A particle in a polyomino of 19 squares

A · B C ·
D E F G ·
H I J K L
M N O P ·
Q R S · ·

A to S are unit squares. Bound the lowest eigenvalue λ of the continuum −∇² in the lettered region, with ψ = 0 on its walls. Then bound the probabilities of some well-occupied squares.

Bounds, including those on probabilities, are rounded outwards (lower ones down, upper ones up). Gaps and the probabilities' ranges come from the printed bounds.

Enlarging the region lowers λ, so the enclosing 5×5 box gives λ ≥ π²(1/25 + 1/25) ≥ 0.7895. Rounding it into a disc of the same area 19 also lowers it (Faber–Krahn), so λ ≥ 2.4048²π/19 ≥ 0.9562. Along a wall-to-wall chord of length ℓ, the kinetic energy is at least π²/ℓ² per unit probability. Summed over the axis-parallel chords through a point, 1/ℓ² is 1/25 + 1/25 = 2/25 in H and J; 1/25 + 1/16 = 41/400 in D, F, I, K, M and O; 1/16 + 1/16 = 1/8 in E, G, N and P; 1/25 + 1/9 = 34/225 in Q and S; 1/16 + 1/9 = 25/144 in R; 1/25 + 1/4 = 29/100 in B; and no less in A, C and L. So λ ≥ 2π²/25 ≥ 0.7895.

The inscribed 4×3 rectangle DEFGHIJKMNOP gives λ ≤ 25π²/144 ≤ 1.714. A better trial state mixes the normalized ground states of three rectangles, each extended by zero: u₁ on DEFGHIJKMNOP (4×3, level 1.714), u₂ on DEFHIJMNOQRS (3×4, level 1.714) and u₃ on BCFGJKOP (2×4, level 3.085). Where they overlap, (∫uᵢuⱼ, ∫∇uᵢ·∇uⱼ) is (0.794, 0.980) for u₁u₂; (0.534, 0.660) for u₁u₃; (0.140, −0.456) for u₂u₃. These are rounded to the safe side, and ψ = 2u₁ + 5u₂ + 2u₃ has ∫ψ² ≥ 55.952 and ∫|∇ψ|² ≤ 77.806, so λ ≤ 1.391.

Hersch's method gives each shared edge its own number p, and adds p∫ψ² over that edge to the energy on one side and −p∫ψ² on the other, which changes nothing in total. Each square then separates into intervals with these Robin coefficients at their ends (∞ at walls), and λ is at least the lowest square's level. The table gives each interval's two coefficients and its ground state, with rounded constants and coordinates measured within the square, and adds up the exact levels, each rounded down.

square | x ends: ground state | y ends: ground state | level ≥
A | (∞, ∞): sin(πx) | (−2.96, ∞): sinh(2.94(1−y)) | 9.869 − 8.665 = 1.204
B | (∞, 0.61): sin(1.88x) | (−1.68, ∞): sinh(1.53(1−y)) | 3.549 − 2.339 = 1.210
C | (−0.61, ∞): sin(1.04(1−x)) | (−0.96, ∞): sin(0.345(1−y)) | 1.082 + 0.119 = 1.201
D | (∞, −0.62): sin(1.03x) | (−0.68, 2.96): sin(0.389(1−y) + 0.13) | 1.057 + 0.151 = 1.208
E | (0.62, −0.39): sinh(0.105x + 0.17) | (−0.56, ∞): sin(1.10(1−y)) | −0.011 + 1.209 = 1.198
F | (0.39, 0.53): cos(0.922x − 0.40) | (−0.44, 1.68): sin(0.593(1−y) + 0.34) | 0.849 + 0.351 = 1.200
G | (−0.53, ∞): sin(1.13(1−x)) | (−0.54, 0.96): sinh(0.294(1−y) + 0.32) | 1.284 − 0.087 = 1.197
H | (∞, −0.81): sin(0.741x) | (0.09, 0.68): cos(0.809y − 0.11) | 0.548 + 0.655 = 1.203
I | (0.81, −0.04): cos(0.763x − 0.82) | (0.13, 0.56): cos(0.784y − 0.16) | 0.582 + 0.615 = 1.197
J | (0.04, 0.64): cos(0.756x − 0.053) | (0.23, 0.44): cos(0.791y − 0.28) | 0.570 + 0.625 = 1.195
K | (−0.64, 2.96): sin(0.488(1−x) + 0.16) | (0.51, 0.54): cos(0.982y − 0.48) | 0.238 + 0.964 = 1.202
L | (−2.96, ∞): sinh(2.94(1−x)) | (∞, ∞): sin(πy) | −8.665 + 9.869 = 1.204
M | (∞, −0.76): sin(0.828x) | (0.83, −0.09): cos(0.728y − 0.85) | 0.686 + 0.529 = 1.215
N | (0.76, 0.09): cos(0.841x − 0.73) | (0.85, −0.13): cos(0.699y − 0.88) | 0.707 + 0.488 = 1.195
O | (−0.09, 1.04): cos(0.802x + 0.11) | (1.3, −0.23): sin(0.750y + 0.52) | 0.643 + 0.562 = 1.205
P | (−1.04, ∞): sinh(0.348(1−x)) | (∞, −0.51): sin(1.15y) | −0.121 + 1.333 = 1.212
Q | (∞, −0.75): sin(0.845x) | (∞, −0.83): sin(0.702y) | 0.713 + 0.492 = 1.205
R | (0.75, 0.15): cos(0.877x − 0.71) | (∞, −0.85): sin(0.661y) | 0.769 + 0.436 = 1.205
S | (−0.15, ∞): sin(1.47(1−x)) | (∞, −1.3): sinh(0.978y) | 2.158 − 0.956 = 1.202

Hence λ ≥ 1.195, set by J and N. Subdividing tightens this. Each row below uses the optimal p on its grid for the lower bound, and Rayleigh–Ritz with piecewise biquadratic functions for the upper one. Graded parts grow as 1:3:5:… from both ends.

parts per side | numbers p | functions | lower | upper | gap/upper | time
1 | 27 | 55 | 1.200 | 1.270 | 5.5% | 10 ms
2 equal | 130 | 261 | 1.225 | 1.263 | 3.0% | 20 ms
4 equal | 564 | 1129 | 1.242 | 1.260 | 1.4% | 60 ms
8 equal | 2344 | 4689 | 1.2504 | 1.2580 | 0.60% | 0.3 s
8 graded | 2344 | 4689 | 1.2534 | 1.2574 | 0.32% | 0.2 s
16 graded | 9552 | 19105 | 1.2560 | 1.2573 | 0.10% | 1.2 s

The certificate's 1.195 closes 79% of the gap between Faber–Krahn's 0.9562 and the upper bound 1.2573.

Add a potential ±v where the ground state has probability P. As a trial state it gives λ(±v) ≤ λ ± vP, so with λ ≤ 1.2573, Hersch's lower bounds on λ(+v) and λ(−v) confine P.

place | v | λ(+v) ≥ | λ(−v) ≥ | proved range of P | best trial state
J | 0.2 | 1.2921 | 1.2165 | 17.4% to 20.4% | 18.9%
I | 0.2 | 1.2908 | 1.2179 | 16.7% to 19.7% | 18.3%
N | 0.2 | 1.2836 | 1.2249 | 13.1% to 16.2% | 14.7%
O | 0.2 | 1.2780 | 1.2313 | 10.3% to 13.0% | 11.7%